Raising a lower bound with dressed operators: 8 electrons in 6 orbitals of the molecule C=NC(C)=O

The molecule C₃H₅NO (SMILES C=NC(C)=O, with its heavy atoms numbered from the left). Bond lengths in Å: C3–C4 1.52; C3–O 1.21. We keep 8 electrons in 6 localized RHF/6-31G orbitals, and freeze the other 30. Filled in the mean field: 1 = σ(C3–C4), 2 = sp(N), 3 = π(C3–O), 4 = p(O). Empty: 5 = π*(C3–O), 6 = σ*(C3–C4).

Let a_p and b_p remove an up and a down electron from orbital p, and E_pq = a_p†a_q + b_p†b_q. Then H = Σ h_pq E_pq + ½ Σ (pq|rs) (E_pq E_rs − δ_qr E_ps) is defined by these rounded integrals, with h_pq = h_qp and (pq|rs) = (qp|rs) = (rs|pq). Any others are set to zero. That can drop small repulsion integrals. With that and the rounding, this H is only a model of the active space. Energies are in millihartree.
h11 = −3342, h22 = −2754, h33 = −3438, h44 = −3448, h55 = −3023, h66 = −2367, h12 = −4, h13 = −12, h14 = 122, h15 = −20, h16 = −353, h23 = −56, h24 = 30, h25 = −141, h34 = −3, h35 = 131, h36 = −9, h45 = −4, h46 = −78
(11|11) = 700, (11|22) = 282, (11|33) = 349, (11|44) = 302, (11|55) = 447, (11|66) = 632, (22|22) = 699, (22|33) = 253, (22|44) = 231, (22|55) = 337, (22|66) = 277, (33|33) = 588, (33|44) = 587, (33|55) = 507, (33|66) = 352, (44|44) = 746, (44|55) = 468, (44|66) = 315, (55|55) = 547, (55|66) = 443, (66|66) = 619
(13|13) = 11, (15|15) = 30, (16|16) = 152, (25|25) = 45, (34|34) = 27, (35|35) = 148, (45|45) = 12, (46|46) = 19, (56|56) = 26
(11|16) = 26, (11|23) = 24, (11|25) = 40, (11|35) = 94, (11|46) = −38, (22|16) = 42, (22|25) = −108, (22|35) = 49, (33|14) = −16, (33|16) = 73, (33|23) = −12, (33|25) = 55, (33|35) = −101, (33|46) = 39, (44|14) = −17, (44|16) = 52, (44|23) = −23, (44|25) = 48, (44|35) = −155, (44|46) = 71, (55|14) = −13, (55|16) = 107, (55|23) = 11, (55|25) = 45, (55|35) = 18, (55|46) = 11, (66|16) = 12, (66|23) = 22, (66|25) = 39, (66|35) = 82, (66|46) = −35
(13|15) = 18, (13|56) = 16, (14|16) = −18, (15|36) = 14, (15|56) = 26, (16|25) = 15, (16|35) = 34, (23|35) = 29, (34|45) = −16, (35|46) = −38, (36|56) = 13

E₀ is the lowest energy of this finite-basis H for 8 electrons with total spin 0. ⟨H⟩ is linear in the moments γ_pq = ⟨E_pq⟩ and Γ(pq|rs) = ⟨E_pq E_rs⟩ − δ_qr γ_ps, the spin-free one- and two-electron reduced density matrices (RDMs). As H is real, we can take the state to be real, with γ_pq = γ_qp and Γ(pq|rs) = Γ(rs|pq) = Γ(qp|sr). Minimizing ⟨H⟩ over all values of the moments that meet a chosen set of necessary conditions is a semidefinite program, and gives a lower bound (the variational 2-RDM method, or bootstrap).

Our operators are the excitations E_pq, the triplet excitations M_pq = √6 b_p†a_q, the singlet pairs S_pq = b_q a_p + b_p a_q, the triplet pairs T_pq = √6 a_q a_p, the hole pairs S† and T†, and c_p = √2 a_p and c†. The square roots only clear fractions. Averaging a state over all directions of its spin leaves γ and Γ unchanged, so we always do so, for trial states too. Then γ and Γ determine the averages of our operators' products, through ⟨a_p†a_q⟩ = γ_pq/2, ⟨a_p†b_r†b_s a_q⟩ = [2Γ(pq|rs) + Γ(ps|rq)]/6 and ⟨a_p†a_r†a_s a_q⟩ = [Γ(pq|rs) − Γ(ps|rq)]/6, and the same with a and b exchanged.

The N-representability conditions that we impose are:
- Sum rules, two for the number of electrons and one for the total spin: Σ γ_pp = 8, Σ_r Γ(pq|rr) = 7γ_pq and Σ_r Γ(pr|rq) = −2γ_pq.
- The square O†O has ⟨O†O⟩ ≥ 0 for every real combination O of the operators in a chosen basis, so that their moment matrix ⟨A†B⟩ is positive semidefinite. It has a block for each type of operator, and the constant 1 counts as type E. Complete blocks give the P (S, T), Q (S†, T†) and G (E, M) conditions.

For a cubic operator O, the three-body terms cancel in the anticommutator {O†, O} = O†O + OO†, which we take as its square. So ⟨{O†, O}⟩ ≥ 0 is one more condition on the same moments (Erdahl). Cubic operators in the basis get blocks of their own, with entries ⟨{A†, B}⟩. The blocks Ec and Ma hold the products E_pq c_r (spin 1/2) and M_pq a_r (spin 3/2), and if complete they give the T2 condition. Sc and Ta hold S_pq c_r (spin 1/2) and T_pq a_r (spin 3/2), and give T1. Not all are independent, as S_pq c_r + S_qr c_p + S_rp c_q = 0.

This H is small enough to diagonalize, so we do that first. To make a trial state, we take the main kets of the exact lowest state, and optimize and round their amplitudes. This trial state, which we don't normalize, gives an upper bound. In its kets, pq creates the singlet pair a_p†b_q† + a_q†b_p†, and pp creates a_p†b_p†.
ψ = 1000|11 22 33 44⟩ − 156|11 22 44 55⟩ − 79|22 33 44 66⟩ + 30|15 22 33 44⟩ + 27|11 22 35 44⟩ − 26|11 33 44 55⟩ + 25|11 22 35 46⟩ − 24|11 22 33 46⟩ + 17|11 22 33 45⟩ + 16|13 22 44 56⟩ − 15|22 33 44 55⟩ − 14|11 25 33 44⟩ + 13|22 44 55 66⟩ + 10|11 22 36 44⟩ − 9|11 22 33 66⟩ − 9|16 22 33 44⟩ − 8|11 22 33 55⟩ − 8|11 22 46 55⟩ − 8|11 23 44 55⟩ − 7|16 25 33 44⟩ + 6|14 22 33 66⟩ + 5|16 22 44 55⟩ − 4|13 22 44 55⟩ − 4|16 22 35 44⟩ + 3|14 22 33 56⟩ − 3|22 35 44 66⟩ + 2|11 22 34 55⟩ + 2|11 22 35 66⟩ + 2|11 22 44 66⟩ + 2|16 33 44 55⟩ − 2|22 33 44 56⟩ + 2|22 33 46 55⟩ + 2|25 33 44 66⟩ + 2|33 44 55 66⟩ + |11 22 34 56⟩ − |13 22 46 55⟩ − |14 22 35 66⟩ + |16 22 33 45⟩ − |22 33 45 66⟩
Its energy is U ≈ −15336.520, and its correlation energy, counted from its first ket, is 46. The orbitals hold 1.98, 2.00, 1.95, 2.00, 0.06 and 0.02 electrons, each rounded separately. By the gap we mean U minus the lower bound, and by a gain or loss a rise or fall of the lower bound. We also use E₀ to judge our progress and decide when to stop.

We start with every linear and quadratic operator in the basis. The bound is then −15338.711.

The solver's cost grows with the size of the moment matrix, so here we add dressed operators: fixed combinations of up to 8 terms, each of which takes only one row. To find candidates, we take the matrix that each cubic block would have if it were complete, as 1 − θ times its value at the minimizer plus θ times its value in ψ. We search it for small submatrices with a negative eigenvalue, and round the lowest eigenvectors of the most promising. There are three ways to use each: imposing only its own square, adding it to the basis as one operator, so that it can mix with the others in its block, and adding each of its terms separately. Each way includes the one before. At each step we try each candidate as one operator, and keep the one that gains most. Afterwards we compare the three ways for the winner and a random sample of the others. Choices are made before rounding, and ties or very near ties are broken arbitrarily. Gains, losses and computed bounds follow from the rounded gaps, so a very small gain or loss shows as zero. Moments, matrix entries, weights and other diagnostics are each rounded from unrounded values, so they can disagree in the last digits, or show as zero when small. Numbers are computed in floating point unless they are called proved. Proved bounds are rounded outwards, and the windows between them come from the printed numbers, as do percentages. By the minimizer we mean the optimal moments, taken near their analytic centre if they aren't unique.

The dual solution is a certificate: it writes ⟨H⟩ as the bound plus nonnegative terms, such as weighted squares. A term's slack is its value in ψ, so the slacks add up to the gap and show where the bound, or ψ, falls short. In a tight certificate, an operator's square can therefore have a large weight only if the operator nearly annihilates ψ. A certificate's split into squares isn't unique, so squares that we quote in different places can come from different splits. If a square averages to −v at the minimizer, forcing it up to zero should raise the bound by about kv²/2, where k is its stiffness. A new operator often gains more than that, since it allows other squares too. One extra solve gives the stiffness of every square: 1/k = gᵀ(∇²Φ)⁻¹g, where g is the gradient of that average with respect to the independent moments, and Φ = −μ Σ log det is the interior-point solver's barrier, summed over the blocks and scalar inequalities, at the central path's point with μ = gap/200.

Step 1. The gap is 2.191. We try 15 candidates, and show 5.
Slack in each block or other part of the certificate, leaving out any that rounds to zero: E 0.91, M 0.25, S 0.12, S† 0.48, T† 0.43.
Terms with most slack, taking at most one from each block: the square of E56 + 0.63 E21 + 0.59 E15 − 0.76 + … with weight 45 has 0.5; the square of T35† + 0.2 T25† − 0.13 T16† + 0.12 T46† + … with weight 148 has 0.29.
The off-diagonal moments that lower the minimizer's energy most, relative to ψ, are Γ(16|16) = −0.165 (−0.156 in ψ; coefficient 152 in ⟨H⟩, counting every term with this moment), Γ(35|35) = −0.308 (−0.301 in ψ; coefficient 148 in ⟨H⟩) and Γ(15|36) = −0.049 (−0.024 in ψ; coefficient 28 in ⟨H⟩).
The minimizer has Γ(13|56) = −0.023 (−0.015 in ψ; coefficient 32 in ⟨H⟩). For A = M33a5 and B = M13a6,
⟨{A†, A}⟩ = 3γ33 − 3Γ(33|33) − Γ(33|55) − 2Γ(35|53) = 0.0034
⟨{A†, B}⟩ = −2Γ(13|56) − Γ(16|53) = 0.036, ⟨{B†, B}⟩ = 3γ11 − 2Γ(11|33) − 2Γ(11|66) − Γ(13|31) − Γ(16|61) + Γ(33|66) − Γ(36|63) = 0.18
So O = A − 0.2B has ⟨{O†, O}⟩ = −0.0038, against 0.0028 in ψ.
θ | O | ⟨{O†, O}⟩ | in ψ | k | kv²/2 | gain from its square | as one operator | as separate terms
0 | E51c6 − 0.5 E56c1 − 0.4 E31c4 − 0.4 E56c4 − 0.3 E31c1 − 0.04 E11c6 + 0.03 E15c6 | −0.014 | 0.0065 | 7100 | 0.70 | 0.577 | 0.577 | 0.588
0.7 | E36c1 − 0.3 E56c1 − 0.1 E56c6 − 0.06 E31c1 + 0.03 E36c5 + 0.02 E31c3 + 0.02 E54c1 + 0.01 E36c3 | −0.0051 | 0.0016 | 14000 | 0.18 | 0.158 | 0.158 | 0.183
0.7 | M11a6 − 0.25 M31a5 + 0.03 M15a6 + 0.02 M51a3 | −0.0072 | 0.00063 | 31000 | 0.80 | 0.504 | 0.504 | 0.553
0 | M33a5 − 0.2 M13a6 | −0.0038 | 0.0028 | 8100 | 0.058 | 0.062 | 0.062 | 0.063
0.7 | S66c1 − 0.2 S55c1 − 0.04 S33c1 + 0.03 S66c5 + 0.01 S44c1 | −0.0078 | 0.0013 | 8900 | 0.27 | 0.150 | 0.150 | 0.167
We keep E51c6 − 0.5 E56c1 − 0.4 E31c4 − 0.4 E56c4 − 0.3 E31c1 − 0.04 E11c6 + 0.03 E15c6. To see why E51c6 and E11c6 go together, note that (E51c6)†|15 22 33 44⟩ = (E11c6)†|11 22 33 44⟩. These kets have amplitudes 30 and 1000 in ψ, so they cancel in the adjoint of E51c6 − 0.03 E11c6. Its square averages to 0.0076 in ψ, against 0.014 for E51c6 alone.

Step 2. The gap is 1.614. We try 14 candidates, and show 5.
Slack by part: E 0.34, M 0.13, S 0.11, S† 0.20, T† 0.41, Ec 0.42.
Terms with most slack: the square of E51c6 − 0.5 E56c1 − 0.4 E31c4 − 0.4 E56c4 + … with weight 64 has 0.42; the square of T35† − 0.2 T45† + 0.19 T46† − 0.17 T16† + … with weight 101 has 0.26.
The minimizer has Γ(15|51) = −0.0510 (−0.0528 in ψ; coefficient 30 in ⟨H⟩) and Γ(13|56) = −0.020 (−0.015 in ψ; coefficient 32 in ⟨H⟩). For A = M11a5, B = M13a6 and C = M41a5,
⟨{A†, A}⟩ = 3γ11 − 3Γ(11|11) − Γ(11|55) − 2Γ(15|51) = 0.0028
⟨{A†, B}⟩ = Γ(13|56) − Γ(16|53) = −0.0300, ⟨{B†, B}⟩ = 3γ11 − 2Γ(11|33) − 2Γ(11|66) − Γ(13|31) − Γ(16|61) + Γ(33|66) − Γ(36|63) = 0.179
⟨{A†, C}⟩ = 3γ14 − 3Γ(11|14) − 2Γ(14|55) − Γ(15|54) = −0.004, ⟨{B†, C}⟩ = 0, ⟨{C†, C}⟩ = 3γ44 − 2Γ(11|44) + Γ(11|55) − Γ(14|41) − Γ(15|51) − 2Γ(44|55) − Γ(45|54) = 0.03
So O = A + 0.2B + 0.1C has ⟨{O†, O}⟩ = −0.0025, against 0.0031 in ψ.
θ | O | ⟨{O†, O}⟩ | in ψ | k | kv²/2 | gain from its square | as one operator | as separate terms
0 | E31c6 + 0.2 E56c6 − 0.1 E13c6 + 0.03 E35c6 − 0.03 E51c1 + 0.03 E51c4 + 0.03 E61c3 + 0.03 E63c1 | −0.0052 | 0.0037 | 8700 | 0.12 | 0.115 | 0.174 | 0.320
0 | M11a5 − 0.8 M33a5 + 0.2 M13a6 − 0.02 M61a3 + 0.01 M35a6 | −0.0088 | 0.0036 | 1600 | 0.062 | 0.060 | 0.060 | 0.065
0.7 | M51a6 − 0.17 M31a4 − 0.02 M15a6 + 0.02 M51a4 − 0.01 M51a3 | −0.0039 | 0.00075 | 6400 | 0.049 | 0.065 | 0.065 | 0.108
0 | M11a5 + 0.2 M13a6 + 0.1 M41a5 | −0.0025 | 0.0031 | 10000 | 0.031 | 0.037 | 0.037 | 0.046
0.7 | S66c1 − 0.2 S55c1 − 0.04 S33c1 + 0.03 S66c5 + 0.01 S44c1 | −0.0057 | 0.0013 | 6700 | 0.11 | 0.113 | 0.113 | 0.120
We keep E31c6 + 0.2 E56c6 − 0.1 E13c6 + 0.03 E35c6 − 0.03 E51c1 + 0.03 E51c4 + 0.03 E61c3 + 0.03 E63c1. Since E13c6 puts an electron into the nearly full σ(C3–C4), and its adjoint puts an electron into the nearly full π(C3–O), both nearly annihilate ψ, and its square averages to only 0.13 there.

Step 3. The gap is 1.440. We try 15 candidates, and show 5.
θ | O | ⟨{O†, O}⟩ | in ψ | k | kv²/2 | gain from its square | as one operator | as separate terms
0 | E31c6 − 0.6 E51c6 + 0.3 E56c6 + 0.2 E31c1 + 0.03 E35c6 + 0.02 E11c6 − 0.02 E51c1 | −0.0010 | 0.0048 | 17000 | 0.009 | 0.012 | 0.087 | 0.136
0.7 | E36c1 + 0.1 E13c6 + 0.1 E16c3 − 0.1 E56c6 + 0.03 E36c5 + 0.026 E54c1 + 0.023 E31c3 − 0.01 E63c1 | −0.0027 | 0.0010 | 20000 | 0.073 | 0.074 | 0.128 | 0.263
0 | M11a6 + M51a6 − 0.9 M31a6 − 0.2 M31a5 − 0.1 M53a6 | −0.0058 | 0.0053 | 880 | 0.015 | 0.017 | 0.017 | 0.021
0 | S55c3 + 0.5 S15c6 + 0.03 S22c3 + 0.03 S55c6 + 0.02 S11c3 | −0.0031 | 0.0024 | 3000 | 0.014 | 0.018 | 0.018 | 0.021
0.7 | S55c3 + 0.5 S15c6 − 0.05 S55c2 + 0.03 S22c3 + 0.03 S55c6 + 0.02 S11c3 − 0.01 S13c4 + 0.01 S44c3 | −0.0054 | 0.00095 | 2900 | 0.042 | 0.047 | 0.047 | 0.063
We keep E36c1 + 0.1 E13c6 + 0.1 E16c3 − 0.1 E56c6 + 0.03 E36c5 + 0.026 E54c1 + 0.023 E31c3 − 0.01 E63c1. Note that (E36c1)†|15 22 33 44⟩ = −(E36c5)†|11 22 33 44⟩. These kets have amplitudes 30 and 1000 in ψ, so they cancel in the adjoint of E36c1 + 0.03 E36c5. Its square averages to 0.0056 in ψ, against 0.0090 for E36c1 alone.

Step 4. The gap is 1.312. We try 13 candidates, and show 4.
The minimizer has Γ(11|35) = 0.077 (0.081 in ψ; coefficient 188 in ⟨H⟩) and Γ(55|66) = 0.011 (0.005 in ψ). For A = M31a6, B = M51a6 and C = M53a6,
⟨{A†, A}⟩ = 3γ33 − 2Γ(11|33) + Γ(11|66) − Γ(13|31) − Γ(16|61) − 2Γ(33|66) − Γ(36|63) = 0.0048
⟨{A†, B}⟩ = 3γ35 − 2Γ(11|35) − Γ(13|51) − 2Γ(35|66) − Γ(36|65) = 0.0061, ⟨{B†, B}⟩ = 3γ55 − 2Γ(11|55) + Γ(11|66) − Γ(15|51) − Γ(16|61) − 2Γ(55|66) − Γ(56|65) = 0.013
⟨{A†, C}⟩ = −3Γ(13|53) = −0.0275, ⟨{B†, C}⟩ = −2Γ(13|55) + Γ(13|66) − Γ(15|53) − Γ(16|63) = −0.004, ⟨{C†, C}⟩ = 3γ55 − 2Γ(33|55) + Γ(33|66) − Γ(35|53) − Γ(36|63) − 2Γ(55|66) − Γ(56|65) = 0.18
So O = A − 0.4B + 0.1C has ⟨{O†, O}⟩ = −0.0014, against 0.0044 in ψ.
θ | O | ⟨{O†, O}⟩ | in ψ | k | kv²/2 | gain from its square | as one operator | as separate terms
0.7 | M31a6 − 0.1 M11a5 + 0.1 M13a6 − 0.1 M31a4 + 0.03 M35a6 + 0.02 M51a4 + 0.01 M61a3 | −0.0072 | 0.00048 | 13000 | 0.34 | 0.261 | 0.261 | 0.288
0 | M31a6 − 0.4 M51a6 − 0.3 M11a6 + 0.3 M51a5 + 0.2 M53a6 | −0.0035 | 0.0039 | 5500 | 0.034 | 0.036 | 0.036 | 0.044
0 | M31a6 − 0.4 M51a6 + 0.1 M53a6 | −0.0014 | 0.0044 | 9900 | 0.010 | 0.011 | 0.011 | 0.021
0 | M31a6 − 0.4 M51a6 + 0.2 M51a5 + 0.2 M53a6 | −0.0022 | 0.0040 | 8500 | 0.021 | 0.022 | 0.022 | 0.028
We keep M31a6 − 0.1 M11a5 + 0.1 M13a6 − 0.1 M31a4 + 0.03 M35a6 + 0.02 M51a4 + 0.01 M61a3. Note that (M31a6)†|15 22 33 44⟩ = −(M35a6)†|11 22 33 44⟩. These kets have amplitudes 30 and 1000 in ψ, so they cancel in the adjoint of M31a6 + 0.03 M35a6. Its square averages to 0.0053 in ψ, against 0.010 for M31a6 alone.

Step 5. The gap is 1.051. We try 11 candidates, and show 5.
Terms with most slack: the square of E36c1 − 0.94 E31c6 − 0.33 E51c6 − 0.29 E56c6 + … with weight 53 has 0.21; the square of E35 − 0.43 E46 + 0.28 E66 + 0.27 E11 + … with weight 212 has 0.13.
Off the diagonal, the energy is lowered most by Γ(33|46) = −0.098 (−0.089 in ψ; coefficient 78 in ⟨H⟩), Γ(44|46) = −0.046 (−0.041 in ψ; coefficient 142 in ⟨H⟩), Γ(35|46) = 0.100 (0.093 in ψ; coefficient −76 in ⟨H⟩) and Γ(16|35) = −0.051 (−0.046 in ψ; coefficient 68 in ⟨H⟩).
The minimizer has Γ(13|56) = −0.0183 (−0.0153 in ψ; coefficient 32 in ⟨H⟩). For A = M11a5, B = M33a5 and C = M13a6,
⟨{A†, A}⟩ = 3γ11 − 3Γ(11|11) − Γ(11|55) − 2Γ(15|51) = 0.0049
⟨{A†, B}⟩ = −Γ(11|33) − 2Γ(13|31) = −0.0023, ⟨{B†, B}⟩ = 3γ33 − 3Γ(33|33) − Γ(33|55) − 2Γ(35|53) = 0.0044
⟨{A†, C}⟩ = Γ(13|56) − Γ(16|53) = −0.0284, ⟨{B†, C}⟩ = −2Γ(13|56) − Γ(16|53) = 0.0266, ⟨{C†, C}⟩ = 3γ11 − 2Γ(11|33) − 2Γ(11|66) − Γ(13|31) − Γ(16|61) + Γ(33|66) − Γ(36|63) = 0.177
So O = A − B + 0.3C has ⟨{O†, O}⟩ = −0.0032, against 0.0068 in ψ.
θ | O | ⟨{O†, O}⟩ | in ψ | k | kv²/2 | gain from its square | as one operator | as separate terms
0 | M33a5 − 0.9 M11a5 − 0.3 M13a6 − 0.02 M15a6 − 0.02 M35a6 + 0.02 M61a3 | −0.0074 | 0.0050 | 2800 | 0.077 | 0.066 | 0.090 | 0.148
0 | M11a5 − M33a5 + 0.3 M13a6 + 0.2 M41a5 + 0.2 M55a6 | −0.0065 | 0.0041 | 2400 | 0.051 | 0.047 | 0.065 | 0.085
0 | M11a5 − 0.9 M33a5 + 0.3 M13a6 + 0.2 M41a5 | −0.0045 | 0.0052 | 2700 | 0.027 | 0.027 | 0.041 | 0.055
0 | M11a5 − M33a5 + 0.3 M13a6 | −0.0032 | 0.0068 | 2300 | 0.012 | 0.011 | 0.023 | 0.036
0 | S55c3 + 0.4 S15c6 + 0.03 S22c3 + 0.03 S55c6 + 0.02 S11c3 + 0.01 S44c3 | −0.0035 | 0.0020 | 2600 | 0.016 | 0.018 | 0.018 | 0.022
We keep M33a5 − 0.9 M11a5 − 0.3 M13a6 − 0.02 M15a6 − 0.02 M35a6 + 0.02 M61a3.

Step 6. The gap is 0.961. We try 12 candidates, and show 6.
θ | O | ⟨{O†, O}⟩ | in ψ | k | kv²/2 | gain from its square | as one operator | as separate terms
0.7 | E51c6 − 0.2 E31c4 − 0.13 E56c4 − 0.1 E31c1 − 0.031 E11c6 + 0.018 E51c4 + 0.015 E15c6 − 0.012 E51c3 | −0.0022 | 0.00089 | 11000 | 0.027 | 0.019 | 0.024 | 0.061
0.7 | M33a5 + 0.2 M22a5 − 0.1 M13a6 − 0.04 M32a5 − 0.01 M35a6 + 0.01 M61a3 − 0.005 M51a3 | −0.0010 | 0.00016 | 81000 | 0.041 | 0.042 | 0.079 | 0.132
0 | S55c3 + 0.6 S16c3 − 0.1 S11c5 + 0.03 S22c3 + 0.02 S11c3 + 0.02 S55c6 + 0.01 S33c1 + 0.01 S44c3 | −0.0041 | 0.0046 | 2900 | 0.024 | 0.024 | 0.024 | 0.033
0 | S55c3 + 0.5 S16c3 + 0.03 S22c3 + 0.02 S11c3 + 0.02 S55c6 + 0.01 S44c3 | −0.0023 | 0.0037 | 3500 | 0.009 | 0.012 | 0.012 | 0.014
0.7 | S15c6 + 0.2 S13c6 − 0.1 S11c6 + 0.05 S66c2 − 0.04 S66c3 + 0.03 S55c6 − 0.02 S13c4 + 0.004 S11c3 | −0.0022 | 0.00025 | 7100 | 0.017 | 0.015 | 0.015 | 0.017
0.7 | S15c6 + 0.2 S13c6 + 0.05 S66c2 − 0.05 S66c3 + 0.03 S55c6 − 0.02 S13c4 | −0.0017 | 0.00026 | 7500 | 0.011 | 0.009 | 0.009 | 0.011
We keep M33a5 + 0.2 M22a5 − 0.1 M13a6 − 0.04 M32a5 − 0.01 M35a6 + 0.01 M61a3 − 0.005 M51a3.

Step 7. The gap is 0.882. We try 12 candidates, and show 4.
Slack by part: E 0.25, M 0.09, S 0.08, S† 0.14, T† 0.12, Ec 0.11, Ma 0.09.
θ | O | ⟨{O†, O}⟩ | in ψ | k | kv²/2 | gain from its square | as one operator | as separate terms
0 | E51c6 − 0.17 E31c4 − 0.1 E31c1 − 0.03 E11c6 − 0.02 E51c3 + 0.02 E51c4 + 0.01 E15c6 | −0.0014 | 0.0017 | 7800 | 0.008 | 0.007 | 0.018 | 0.043
0 | M11a5 − M51a6 + 0.2 M13a6 + 0.2 M31a4 + 0.03 M15a6 + 0.02 M51a3 | −0.0079 | 0.0052 | 1700 | 0.053 | 0.047 | 0.081 | 0.154
0.7 | M51a6 − 0.6 M11a5 − 0.2 M31a6 − 0.16 M31a4 − 0.1 M13a6 − 0.02 M15a6 + 0.015 M51a4 − 0.01 M51a3 | −0.0064 | 0.0011 | 4000 | 0.082 | 0.067 | 0.077 | 0.199
0 | M11a5 − 0.9 M51a6 − 0.4 M53a5 + 0.2 M13a6 + 0.2 M31a4 | −0.0039 | 0.0077 | 1600 | 0.012 | 0.013 | 0.029 | 0.104
We keep M11a5 − M51a6 + 0.2 M13a6 + 0.2 M31a4 + 0.03 M15a6 + 0.02 M51a3. Since M51a6 takes an electron from the nearly empty σ*(C3–C4), and its adjoint puts an electron into the nearly full σ(C3–C4), both nearly annihilate ψ, and its square averages to only 0.010 there.

Step 8. The gap is 0.801. We try 11 candidates, and show 6.
θ | O | ⟨{O†, O}⟩ | in ψ | k | kv²/2 | gain from its square | as one operator | as separate terms
0 | E51c6 − 0.2 E31c4 − 0.1 E31c1 − 0.1 E56c4 − 0.04 E11c6 + 0.02 E15c6 − 0.02 E51c3 + 0.02 E51c4 | −0.0026 | 0.0021 | 7800 | 0.026 | 0.022 | 0.037 | 0.057
0 | E51c6 − 0.16 E31c4 − 0.04 E11c6 + 0.02 E15c6 + 0.02 E51c4 − 0.015 E51c3 | −0.0013 | 0.0029 | 7600 | 0.006 | 0.006 | 0.029 | 0.055
0.7 | E51c6 − 0.2 E31c4 − 0.13 E56c4 − 0.1 E31c1 + 0.065 E36c3 + 0.02 E51c4 + 0.017 E15c6 − 0.01 E51c3 | −0.0026 | 0.00087 | 10000 | 0.034 | 0.031 | 0.036 | 0.058
0.7 | M11a6 − 0.23 M31a5 − 0.1 M31a3 − 0.1 M55a6 + 0.035 M15a6 + 0.02 M13a6 + 0.02 M51a3 − 0.005 M61a4 | −0.0018 | 0.00026 | 11000 | 0.018 | 0.017 | 0.023 | 0.062
0.7 | M11a6 − 0.2 M31a5 − 0.1 M55a6 + 0.035 M15a6 + 0.016 M51a3 − 0.005 M61a4 | −0.0015 | 0.00034 | 12000 | 0.014 | 0.013 | 0.023 | 0.045
0.7 | S15c6 + 0.2 S13c6 − 0.05 S66c3 + 0.03 S55c6 − 0.02 S13c4 | −0.0023 | 0.00037 | 6600 | 0.017 | 0.016 | 0.016 | 0.020
We keep E51c6 − 0.2 E31c4 − 0.1 E31c1 − 0.1 E56c4 − 0.04 E11c6 + 0.02 E15c6 − 0.02 E51c3 + 0.02 E51c4.

Step 9. The gap is 0.764. We try 6 candidates, and show 4.
Terms with most slack: the square of E35 − 0.45 E46 + 0.36 E16 + 0.39 + … with weight 220 has 0.12; the square of E36c1 − 0.39 E31c6 − 0.23 E51c6 − 0.18 E56c6 + … with weight 57 has 0.08; the square of M33a5 − 0.4 M31a6 − 0.37 M11a5 + 0.36 M51a6 + … with weight 60 has 0.07.
θ | O | ⟨{O†, O}⟩ | in ψ | k | kv²/2 | gain from its square | as one operator | as separate terms
0 | M43a5 − 0.7 M33a6 + 0.7 M41a6 − 0.3 M51a5 + 0.3 M61a6 + 0.2 M34a5 − 0.2 M53a6 − 0.1 M31a5 | −0.0032 | 0.0041 | 2000 | 0.010 | 0.010 | 0.011 | 0.034
0 | M43a5 − 0.7 M33a6 + 0.5 M41a6 − 0.3 M51a5 + 0.2 M34a5 − 0.1 M31a5 − 0.1 M53a6 | −0.0019 | 0.0033 | 3300 | 0.006 | 0.007 | 0.010 | 0.028
0 | S66c4 + 0.4 S35c6 − 0.4 S66c1 + 0.2 S35c4 + 0.1 S55c4 + 0.08 S11c4 + 0.01 S33c1 − 0.01 S44c1 | −0.0036 | 0.0013 | 2500 | 0.016 | 0.023 | 0.023 | 0.029
0.7 | S66c4 − 0.5 S66c1 + 0.4 S35c6 + 0.08 S11c4 + 0.08 S55c4 − 0.01 S44c1 + 0.01 S55c6 + 0.006 S33c1 | −0.0034 | 0.00062 | 2200 | 0.013 | 0.016 | 0.016 | 0.018
We keep S66c4 + 0.4 S35c6 − 0.4 S66c1 + 0.2 S35c4 + 0.1 S55c4 + 0.08 S11c4 + 0.01 S33c1 − 0.01 S44c1. Note that S66c4|22 33 44 66⟩ = S11c4|11 22 33 44⟩. These kets have amplitudes −79 and 1000 in ψ, so they cancel in S66c4 + 0.079 S11c4. Its square averages to 0.0032 in ψ, against 0.053 for S66c4 alone.

Step 10. The gap is 0.741. We try 8 candidates, and show 5.
θ | O | ⟨{O†, O}⟩ | in ψ | k | kv²/2 | gain from its square | as one operator | as separate terms
0 | E56c1 + 0.22 E31c1 − 0.14 E34c1 − 0.08 E56c6 − 0.03 E36c3 − 0.02 E36c6 + 0.02 E54c1 − 0.013 E53c1 | −0.00018 | 0.0024 | 11000 | <0.001 | 0.000 | 0.027 | 0.061
0 | M23a5 − 0.4 M12a6 + 0.2 M21a6 + 0.2 M32a5 + 0.1 M22a5 − 0.03 M61a2 | −0.0011 | 0.00070 | 25000 | 0.015 | 0.009 | 0.014 | 0.032
0.7 | M22a5 + 0.5 M33a5 − 0.2 M13a5 + 0.14 M11a3 − 0.05 M13a6 + 0.02 M32a5 − 0.006 M35a6 + 0.003 M61a3 | −0.00033 | 0.000066 | 51000 | 0.003 | 0.002 | 0.004 | 0.039
0 | M61a6 + 0.9 M41a4 − 0.3 M11a4 − 0.2 M11a5 − 0.13 M53a6 | −0.00012 | 0.0015 | 8600 | <0.001 | 0.000 | 0.005 | 0.022
0 | S56c1 + 0.2 S36c1 + 0.1 S66c3 − 0.05 S11c5 − 0.02 S34c1 − 0.01 S11c3 − 0.01 S55c6 | −0.0013 | 0.0010 | 6500 | 0.005 | 0.005 | 0.005 | 0.015
We keep E56c1 + 0.22 E31c1 − 0.14 E34c1 − 0.08 E56c6 − 0.03 E36c3 − 0.02 E36c6 + 0.02 E54c1 − 0.013 E53c1.

Step 11. The gap is 0.714. We try 7 candidates, and show 6.
The minimizer has Γ(22|55) = 0.1146 (0.1116 in ψ). For A = M22a5, B = M33a5, C = M11a5 and D = M53a6,
⟨{A†, A}⟩ = 3γ22 − 3Γ(22|22) − Γ(22|55) − 2Γ(25|52) = 0.00050
⟨{A†, B}⟩ = −Γ(22|33) − 2Γ(23|32) = −0.00093, ⟨{B†, B}⟩ = 3γ33 − 3Γ(33|33) − Γ(33|55) − 2Γ(35|53) = 0.00495
⟨{A†, C}⟩ = −Γ(11|22) − 2Γ(12|21) = −0.00036, ⟨{B†, C}⟩ = −Γ(11|33) − 2Γ(13|31) = −0.00407, ⟨{C†, C}⟩ = 3γ11 − 3Γ(11|11) − Γ(11|55) − 2Γ(15|51) = 0.00703
⟨{A†, D}⟩ = 0, ⟨{B†, D}⟩ = −3Γ(35|65) = 0.0107, ⟨{C†, D}⟩ = 0, ⟨{D†, D}⟩ = 3γ55 − 2Γ(33|55) + Γ(33|66) − Γ(35|53) − Γ(36|63) − 2Γ(55|66) − Γ(56|65) = 0.18
So O = A + 0.5B + 0.4C − 0.03D has ⟨{O†, O}⟩ = −0.00014, against 0.00038 in ψ.
θ | O | ⟨{O†, O}⟩ | in ψ | k | kv²/2 | gain from its square | as one operator | as separate terms
0 | M51a6 − 0.5 M11a5 − 0.2 M31a4 − 0.2 M33a6 − 0.1 M13a6 − 0.1 M31a5 − 0.02 M15a6 + 0.02 M51a4 | −0.0023 | 0.0017 | 7800 | 0.021 | 0.017 | 0.023 | 0.096
0.7 | M51a6 − 0.17 M31a4 − 0.13 M33a6 − 0.1 M11a5 + 0.1 M54a6 − 0.08 M31a5 + 0.02 M51a4 − 0.017 M15a6 | −0.0014 | 0.00045 | 11000 | 0.011 | 0.011 | 0.037 | 0.099
0 | M22a5 + 0.6 M33a5 + 0.4 M11a5 + 0.1 M12a6 − 0.03 M53a6 | −0.00028 | 0.00036 | 65000 | 0.003 | 0.002 | 0.012 | 0.037
0 | M22a5 + 0.5 M33a5 + 0.4 M11a5 − 0.03 M53a6 | −0.00014 | 0.00038 | 66000 | 0.001 | 0.001 | 0.008 | 0.027
0 | S55c3 + 0.4 S16c3 + 0.2 S35c1 + 0.03 S22c3 + 0.02 S11c3 + 0.02 S55c6 + 0.015 S14c3 + 0.011 S44c3 | −0.0013 | 0.0026 | 3000 | 0.003 | 0.003 | 0.003 | 0.009
0 | S55c3 − 0.3 S13c5 + 0.3 S16c3 + 0.03 S22c3 + 0.02 S55c6 + 0.016 S11c3 + 0.01 S44c3 | −0.00082 | 0.0023 | 3500 | 0.001 | 0.002 | 0.002 | 0.007
We keep M51a6 − 0.17 M31a4 − 0.13 M33a6 − 0.1 M11a5 + 0.1 M54a6 − 0.08 M31a5 + 0.02 M51a4 − 0.017 M15a6.

Step 12. The gap is 0.677. We try 5 candidates, and show 4.
θ | O | ⟨{O†, O}⟩ | in ψ | k | kv²/2 | gain from its square | as one operator | as separate terms
0 | M41a6 + M43a5 − 0.7 M33a6 + 0.4 M55a6 + 0.2 M14a6 + 0.2 M34a5 − 0.1 M31a5 − 0.03 M35a6 | −0.0036 | 0.0039 | 1900 | 0.012 | 0.015 | 0.018 | 0.043
0 | M43a5 − 0.8 M33a6 + 0.6 M41a6 + 0.2 M34a5 − 0.15 M31a5 − 0.02 M35a6 | −0.0018 | 0.0021 | 5400 | 0.009 | 0.010 | 0.015 | 0.028
0.7 | M14a6 + 0.7 M41a6 + 0.5 M55a6 + 0.16 M61a6 − 0.1 M53a6 + 0.075 M61a4 + 0.01 M25a6 + 0.01 M45a6 | −0.0032 | 0.00070 | 4900 | 0.025 | 0.030 | 0.031 | 0.049
0 | S36c1 + 0.8 S56c1 + 0.4 S66c1 + 0.17 S45c1 + 0.14 S66c3 − 0.06 S11c5 + 0.02 S66c5 − 0.01 S33c1 | −0.00078 | 0.0024 | 2100 | 0.001 | 0.000 | 0.003 | 0.011
We keep M14a6 + 0.7 M41a6 + 0.5 M55a6 + 0.16 M61a6 − 0.1 M53a6 + 0.075 M61a4 + 0.01 M25a6 + 0.01 M45a6. Note that M14a6|22 33 44 66⟩ = M61a4|11 22 33 44⟩. These kets have amplitudes −79 and 1000 in ψ, so they cancel in M14a6 + 0.079 M61a4. Its square averages to 0.0036 in ψ, against 0.041 for M14a6 alone.

Step 13. The gap is 0.646. We try 6 candidates, and show 5.
Slack by part: E 0.21, M 0.06, S 0.01, S† 0.09, T† 0.07, Ec 0.12, Ma 0.08, Sc 0.01.
θ | O | ⟨{O†, O}⟩ | in ψ | k | kv²/2 | gain from its square | as one operator | as separate terms
0 | M22a5 + 0.6 M33a5 + 0.2 M11a5 + 0.2 M23a5 + 0.05 M32a5 − 0.04 M13a6 − 0.01 M35a6 | −0.00035 | 0.00022 | 70000 | 0.004 | 0.004 | 0.014 | 0.044
0 | M22a5 + 0.2 M11a5 + 0.2 M23a5 + 0.2 M33a5 − 0.07 M32a3 + 0.07 M32a5 | −0.00015 | 0.00020 | 160000 | 0.002 | 0.002 | 0.008 | 0.029
0.7 | M22a5 + 0.55 M33a5 + 0.1 M11a5 − 0.04 M13a6 + 0.02 M32a5 − 0.006 M35a6 + 0.003 M61a3 | −0.00027 | 0.000044 | 90000 | 0.003 | 0.003 | 0.016 | 0.045
0 | S56c1 − 0.3 S15c6 + 0.2 S66c1 + 0.14 S66c3 − 0.03 S34c1 − 0.02 S55c6 − 0.01 S11c3 + 0.01 S66c5 | −0.0013 | 0.0012 | 7300 | 0.006 | 0.008 | 0.008 | 0.021
0 | S56c1 + 0.12 S66c3 − 0.02 S34c1 − 0.014 S55c6 − 0.01 S11c3 + 0.01 S66c5 | −0.00079 | 0.00090 | 22000 | 0.007 | 0.008 | 0.008 | 0.016
We keep M22a5 + 0.55 M33a5 + 0.1 M11a5 − 0.04 M13a6 + 0.02 M32a5 − 0.006 M35a6 + 0.003 M61a3.

Step 14. The gap is 0.630. We try 4 candidates.
θ | O | ⟨{O†, O}⟩ | in ψ | k | kv²/2 | gain from its square | as one operator | as separate terms
0 | M53a5 − 0.4 M55a6 − 0.26 M63a6 − 0.13 M61a5 + 0.03 M51a3 + 0.02 M15a6 + 0.015 M35a6 − 0.014 M52a3 | −0.00061 | 0.0030 | 2600 | <0.001 | 0.000 | 0.005 | 0.042
0 | S56c1 − 0.8 S15c6 + 0.2 S11c6 + 0.1 S66c3 − 0.03 S55c6 − 0.02 S11c3 + 0.02 S13c4 − 0.02 S34c1 | −0.0025 | 0.0021 | 2600 | 0.008 | 0.009 | 0.009 | 0.030
0 | S56c1 − 0.4 S15c6 + 0.13 S66c3 − 0.03 S34c1 − 0.02 S55c6 − 0.01 S11c3 | −0.0010 | 0.0018 | 8500 | 0.004 | 0.005 | 0.005 | 0.017
0.7 | S56c1 + 0.23 S36c1 + 0.12 S66c3 − 0.03 S11c5 − 0.018 S34c1 − 0.014 S55c6 − 0.01 S11c3 + 0.007 S66c5 | −0.0013 | 0.00050 | 19000 | 0.016 | 0.017 | 0.019 | 0.027
We keep S56c1 + 0.23 S36c1 + 0.12 S66c3 − 0.03 S11c5 − 0.018 S34c1 − 0.014 S55c6 − 0.01 S11c3 + 0.007 S66c5.

Step 15. The gap is 0.611. We try 9 candidates, and show 5.
θ | O | ⟨{O†, O}⟩ | in ψ | k | kv²/2 | gain from its square | as one operator | as separate terms
0 | E51c6 − 0.2 E31c4 − 0.16 E56c4 − 0.1 E31c1 + 0.05 E46c4 + 0.02 E15c6 + 0.02 E51c4 − 0.01 E51c3 | −0.00063 | 0.0013 | 16000 | 0.003 | 0.003 | 0.026 | 0.039
0 | M11a6 − 0.2 M31a5 + 0.1 M14a6 + 0.03 M15a6 + 0.015 M51a3 | −0.00061 | 0.00034 | 18000 | 0.003 | 0.004 | 0.008 | 0.045
0.7 | M11a6 − 0.21 M31a5 + 0.1 M14a5 − 0.1 M31a3 + 0.06 M14a6 + 0.03 M15a6 + 0.014 M51a3 | −0.00093 | 0.00023 | 16000 | 0.007 | 0.007 | 0.011 | 0.051
0 | S66c1 + 0.3 S14c6 − 0.22 S55c1 + 0.1 S66c4 − 0.04 S33c1 + 0.03 S66c5 − 0.01 S22c1 + 0.01 S44c1 | −0.0014 | 0.0012 | 6600 | 0.006 | 0.007 | 0.007 | 0.018
0 | S66c1 + 0.44 S14c6 − 0.21 S55c1 + 0.1 S66c4 − 0.04 S33c1 + 0.03 S66c5 | −0.00074 | 0.0013 | 6200 | 0.002 | 0.002 | 0.002 | 0.010
We keep E51c6 − 0.2 E31c4 − 0.16 E56c4 − 0.1 E31c1 + 0.05 E46c4 + 0.02 E15c6 + 0.02 E51c4 − 0.01 E51c3.

Step 16. The gap is 0.585. We try 3 candidates.
θ | O | ⟨{O†, O}⟩ | in ψ | k | kv²/2 | gain from its square | as one operator | as separate terms
0 | M61a6 + 0.8 M41a4 + 0.4 M43a5 + 0.32 M41a6 + 0.2 M33a4 − 0.14 M53a6 + 0.02 M51a4 − 0.01 M61a3 | −0.00067 | 0.0012 | 16000 | 0.004 | 0.003 | 0.008 | 0.037
0 | S66c1 + 0.3 S14c6 − 0.23 S55c1 − 0.04 S33c1 + 0.03 S66c5 − 0.01 S11c4 − 0.01 S22c1 + 0.01 S44c1 | −0.0011 | 0.0012 | 6800 | 0.004 | 0.005 | 0.007 | 0.017
0 | S66c1 + 0.3 S14c6 − 0.2 S55c1 − 0.04 S33c1 + 0.03 S66c5 + 0.01 S44c1 | −0.00058 | 0.0018 | 7300 | 0.001 | 0.002 | 0.002 | 0.007
We keep M61a6 + 0.8 M41a4 + 0.4 M43a5 + 0.32 M41a6 + 0.2 M33a4 − 0.14 M53a6 + 0.02 M51a4 − 0.01 M61a3.

Step 17. The gap is 0.577. We try 4 candidates.
θ | O | ⟨{O†, O}⟩ | in ψ | k | kv²/2 | gain from its square | as one operator | as separate terms
0 | M22a5 + 0.2 M23a5 + 0.1 M21a2 − 0.1 M32a3 + 0.07 M32a5 − 0.05 M13a5 − 0.01 M23a6 − 0.002 M52a4 | −0.000039 | 0.00034 | 200000 | <0.001 | 0.001 | 0.003 | 0.026
0 | M22a5 + 0.2 M23a5 − 0.1 M32a3 + 0.08 M21a2 + 0.07 M32a5 − 0.01 M23a6 − 0.002 M52a4 | −0.000030 | 0.00031 | 210000 | <0.001 | 0.001 | 0.002 | 0.022
0 | S66c1 + 0.2 S25c6 − 0.2 S55c1 + 0.14 S11c6 − 0.1 S46c1 − 0.04 S33c1 + 0.03 S66c5 + 0.01 S44c1 | −0.00094 | 0.0013 | 6100 | 0.003 | 0.002 | 0.006 | 0.016
0 | S66c1 − 0.23 S55c1 + 0.2 S25c6 − 0.04 S33c1 + 0.03 S66c5 + 0.013 S44c1 | −0.00050 | 0.0014 | 5700 | 0.001 | 0.001 | 0.003 | 0.006
We keep S66c1 + 0.2 S25c6 − 0.2 S55c1 + 0.14 S11c6 − 0.1 S46c1 − 0.04 S33c1 + 0.03 S66c5 + 0.01 S44c1.

With 17 dressed operators, the bound is −15337.091 and the gap is 0.571. We stop here to keep the program small. The operators' squares alone would leave a gap of 0.794, and their separate terms (73 operators) would leave 0.412.
For comparison, a greedy search with up to 17 plain operators, which also adds many operators at once and prunes them, picks these, with the gap after each: M13a6, M31a6, M33a5, M35a6, M51a4 and M61a3 → 1.291; M22a5 → 1.115; M31a4 → 0.997; M44a5 → 0.947; M43a6 → 0.889; M11a5, M11a6, M31a5 and M51a6 → 0.722; M15a6 → 0.666; M51a3 → 0.637; M32a5 → 0.618.

Completing every cubic block would leave a gap of 0.065.

The sum-of-squares certificate for the conditions that we chose, rounded to rational numbers and verified in exact arithmetic, proves E₀ ≥ −15337.092. These are some of its main squares:
weight | operator | slack
494 | E16 + 0.09 E55 + 0.08 E61 − 0.14 + … | 0.07
228 | E35 − 0.42 E44 − 0.36 E46 + 0.84 + … | 0.11
95 | S33† − 0.45 S35† + 0.26 S25† − 0.19 S23† + … | 0.01
69 | S11† − 0.3 S14† + 0.17 S35† − 0.1 S46† + … | 0.01
44 | M16 + 0.42 M35 − 0.27 M55 − 0.09 M41 + … | 0.02
39 | S66 + 0.14 S55 − 0.12 S16 − 0.09 S56 + … | 0.02

With the trial state, we have proved −15337.092 ≤ E₀ ≤ −15336.520, a window of 0.572, or 1.2% of ψ's correlation energy. Our earlier diagonalization gave E₀ ≈ −15336.575, so the lower bound is off by 0.517 and the upper by 0.055.